Bounds on the spin states of a dimer of σ-bonded four-orbital ions with 11 electrons

The cluster has eight orbitals and 11 electrons, with model parameters in eV:
- ion A: orbitals σ, a, b and c at ε = 0; U = 1.5, J = 0.3
- ion B: orbitals σ, a, b and c at ε = −0.5; U = 1.5, J = 0.3
Each atom has Σ εᵢnᵢ + U Σ nᵢ↑nᵢ↓, plus Kanamori's (U − 5J/2)nᵢnⱼ − 2J Sᵢ·Sⱼ + J(c†ᵢ↑c†ᵢ↓cⱼ↓cⱼ↑ + h.c.) for each pair of its orbitals. The hopping −t Σσ (c†ᵢσ cⱼσ + h.c.) has t = 1 for A(σ)–B(σ).

E(S) is this finite model's lowest energy with total spin S, measured from 17.4 eV, the rounded minimum without hopping. Which spin is lowest, and how much of the Hilbert space does a proof need?

Bounds are rounded outwards (lower ones down, upper ones up). Differences and percentages come from the printed numbers.

Write n(s) for an atom with n electrons and spin s. The atomic multiplets used below are
- A: 4(1) at 4.8 and 5.4; 4(0) at 5.4 and 6; 5(3/2) at 7.8; 5(1/2) at 8.7; 6(1) at 12.6; 6(0) at 13.2
- B: 5(3/2) at 5.3; 5(1/2) at 6.2 and 7.1; 6(1) at 9.6; 6(0) at 10.2; 7(1/2) at 14.5

Sort the states of spin S into classes by the multiplet on each atom. If a state's parts have lengths xₖ, then ⟨H⟩ ≥ Σ fₖxₖ² − 2Σ τₖₗxₖxₗ, where fₖ is class k's atomic energy and τₖₗ, for l < k, is the norm of the hopping between two classes. So this comparison matrix's lowest eigenvalue bounds E(S) from below. H also conserves the parity of the electron count in each of {A(σ), B(σ)}, A(a), A(b), A(c), B(a), B(b) and B(c), so each parity sector can have its own matrix, and E(S) is at least the least of their bounds. Numerically a lowest state lies in (even, odd, odd, even, odd, even, even) for S = 1/2, (even, odd, odd, even, even, even, odd) for S = 3/2 and (odd, even, odd, odd, odd, odd, even) for S = 5/2. There the matrix has 11 classes for S = 1/2, seven classes for S = 3/2 and two classes for S = 5/2.

class | A B | f | τ to earlier rows, S = 1/2 | τ to earlier rows, S = 3/2 | τ to earlier rows, S = 5/2 | x² at the bound, S = 1/2 | true weight
1 | 5(3/2) 6(1) | 0 | – | – | – | 0.489 | 0.638
2 | 6(1) 5(3/2) | 0.5 | no such state | no such state | 1.00 to 1 | – | –
3 | 5(3/2) 6(0) | 0.6 | no such state | – | no such state | – | –
4 | 5(1/2) 6(1) | 0.9 | – | – | no such state | 0.108 | 0.024
5 | 6(1) 5(1/2) | 1.4 | 0.943 to 1, 0.333 to 4 | 0.745 to 1, 0.577 to 3, 0.667 to 4 | no such state | 0.126 | 0.137
6 | 5(1/2) 6(0) | 1.5 | 0.577 to 5 | no such state | no such state | 0.076 | 0.043
7 | 4(1) 7(1/2) | 1.9 | 0.816 to 1, 0.289 to 4, 0.500 to 6 | 0.645 to 1, 0.500 to 3, 0.577 to 4 | no such state | 0.067 | 0.071
8 | 6(0) 5(1/2) | 2 | 1.00 to 4, 0.577 to 6 | no such state | no such state | 0.023 | <10⁻⁵
9 | 6(1) 5(1/2) | 2.3 | 0.667 to 1, 0.236 to 4, 0.408 to 6 | 0.527 to 1, 0.408 to 3, 0.471 to 4 | no such state | 0.035 | 0.037
10 | 4(0) 7(1/2) | 2.5 | 0.866 to 4, 0.500 to 6 | no such state | no such state | 0.013 | <10⁻⁵
11 | 4(1) 7(1/2) | 2.5 | 0.816 to 1, 0.289 to 4, 0.500 to 6 | 0.645 to 1, 0.500 to 3, 0.577 to 4 | no such state | 0.047 | 0.050
12 | 6(0) 5(1/2) | 2.9 | 0.707 to 4, 0.408 to 6 | no such state | no such state | 0.007 | <10⁻⁵
13 | 4(0) 7(1/2) | 3.1 | 0.866 to 4, 0.500 to 6 | no such state | no such state | 0.009 | <10⁻⁵

With their entries unrounded, the matrices' lowest eigenvalues are at least −1.212, −1.034 and −0.781. Next, keep all states below a cut in f. Alone they give an upper bound. Keeping their coupling to the rest, whose own block is replaced by floors from its comparison matrix, gives a lower bound. For S = 1/2 the cuts keep 144 and 764 of 1008 states. The last row is a verified diagonalization, and the others took 5.2 s in all.

method | E(1/2) | E(3/2) | E(5/2)
classes by charge alone | ≥ −1.711 | ≥ −1.919 | ≥ −1.221
classes by multiplet | ≥ −2.515 | ≥ −2.305 | ≥ −1.221
classes by multiplet and parity | ≥ −1.212 | ≥ −1.034 | ≥ −0.781
cut at 1 eV | [−1.212, −0.428] | [−1.034, −0.604] | [−0.781, −0.780]
cut at 3 eV | [−1.098, −1.097] | [−1.034, −1.033] | [−0.781, −0.780]
all states | [−1.0976, −1.0975] | [−1.0331, −1.0330] | [−0.7808, −0.7807]

For S = 1/2 the multiplet bound in the sector shown misses the last row's upper end by 0.1145 eV, or 10% of |E(1/2)|, which measures the gain from hopping. Making the true state's couplings between classes all negative changes nothing, so the slack comes from its parts not attaining the norms and floors. Finer classes needn't help: for S = 1/2 and 3/2, splitting the charge classes by multiplet lowers the bound. The ground state is a doublet, and the quartet is 64.4 to 64.6 meV higher. Given its upper bound, the rows down to classes by multiplet and parity already exclude the other spins shown. Successive intervals from S = 1/2 are in the ratio 1 : 3.91, where a Heisenberg coupling gives 1 : 5/3 and pure double exchange gives equal ones.

With every hopping scaled, the bound by multiplet and parity and a numerical eigenvector give these brackets.

factor | E(1/2) | E(3/2) | E(5/2) | width/|E(1/2)|
0.25 | [−0.08897, −0.08875] | [−0.0798, −0.0732] | [−0.10356, −0.10355] | 0.25%
0.5 | [−0.3426, −0.3347] | [−0.309, −0.268] | [−0.30902, −0.30901] | 2.4%
1.5 | [−2.309, −2.000] | [−1.95348, −1.95347] | [−1.27070, −1.27069] | 15%
2 | [−3.664, −2.950] | [−2.91461, −2.91460] | [−1.76557, −1.76556] | 24%